A particle in a convex pentagon

The vertices are A(0, 0), B(2, 0), C(4, 1), D(4, 3) and E(0, 2). Bound the lowest eigenvalue λ of the continuum −∇² with hard walls.

Bounds are rounded outwards (lower ones down, upper ones up), and mean energies are rounded up. Gaps and errors come from the printed bounds.

Each side has a linear function d that vanishes on it, and a point's distance from it is d/|∇d|.

side | function | length | value at (2, 1) | length/distance
AB | d₁ = y | 2 | 1 | 2
BC | d₂ = 2y + 2 − x | √5 | 2 | 5/2
CD | d₃ = 4 − x | 2 | 2 | 1
DE | d₄ = x + 8 − 4y | √17 | 6 | 17/6
EA | d₅ = x | 2 | 2 | 1

The area is S = 9, the perimeter P = 12.3592, and the last column adds up to Q = 9.3333. As 2d₁ + d₂ + d₄ = 10, the inradius is R ≤ 10/(2 + √5 + √17) ≤ 1.197. With j = 2.4048255… the first zero of J₀, the classical inequalities for convex regions give:

name | inequality | bound
Hersch | λ ≥ (π/2R)² | 1.722
Makai | λ ≥ (πP/4S)² | 1.163
Faber–Krahn | λ ≥ πj²/S | 2.018
Pólya–Szegő | λ ≤ j²Q/2S | 2.999
Pólya | λ ≤ (πP/2S)² | 4.654

Next, |∇ψ|² = (1/10)(∂xψ − 3∂yψ)² + (1/10)(3∂xψ + ∂yψ)². The longest chords in these directions are (10/13)×(1, −3) (between B and (16/13, 30/13)) and (4/3)×(3, 1) (between D and (0, 5/3)). On a chord t×v, the squared derivative along v costs at least π²/t², so λ ≥ π²(169/1000 + 9/160) ≥ 2.223.

Barta's bound is the infimum of −∇²φ/φ for a positive φ. With φ = d₁^0.5 d₂^0.5 d₃^0.8 d₄^0.9 d₅^0.6 that ratio is

0.25/d₁² + 1.25/d₂² + 0.16/d₃² + 1.53/d₄² + 0.24/d₅² − 1/(d₁d₂) + 3.6/(d₁d₄) − 0.8/(d₂d₃) + 8.1/(d₂d₄) + 0.6/(d₂d₅) + 1.44/(d₃d₄) + 0.96/(d₃d₅) − 1.08/(d₄d₅).

Exact Bernstein coefficients on 6 triangles show it to be at least 1.65. At (2, 1.2), where d = (1.2, 2.4, 2, 5.2, 2), it is 1.659. This bound is below Faber–Krahn's.

Crouzeix–Raviart elements prove λ₂ ≥ 4.41, so Temple's bound is mean − variance/(4.41 − mean). The trial states are d₁d₂d₃d₄d₅ times a polynomial. The mean energy and variance below belong to the polynomial that is best for Temple, and Rayleigh's upper bound has its own.

degree | terms | mean | variance | Temple | Rayleigh | gap/Rayleigh | time
0 | 1 | 3.083 | 6.30 | no bound | 3.083 | – | 5 ms
1 | 3 | 2.654 | 1.802 | 1.627 | 2.621 | 38% | 6 ms
2 | 6 | 2.626 | 1.663 | 1.693 | 2.567 | 34% | 7 ms
4 | 15 | 2.8641 | 1.327 | 2.005 | 2.539 | 21% | 20 ms
6 | 28 | 3.086 | 1.216 | 2.167 | 2.532 | 14% | 20 ms
8 | 45 | 3.191 | 1.151 | 2.246 | 2.5287 | 11% | 30 ms

Lehmann–Goerisch with 571 quintic finite-element functions gives 2.526646 ≤ λ ≤ 2.526648. Measured from the latter, Temple's error at degree 8 is about 140 times Rayleigh's. At B, with 153.4°, ψ grows as r^1.17, but these polynomials as r².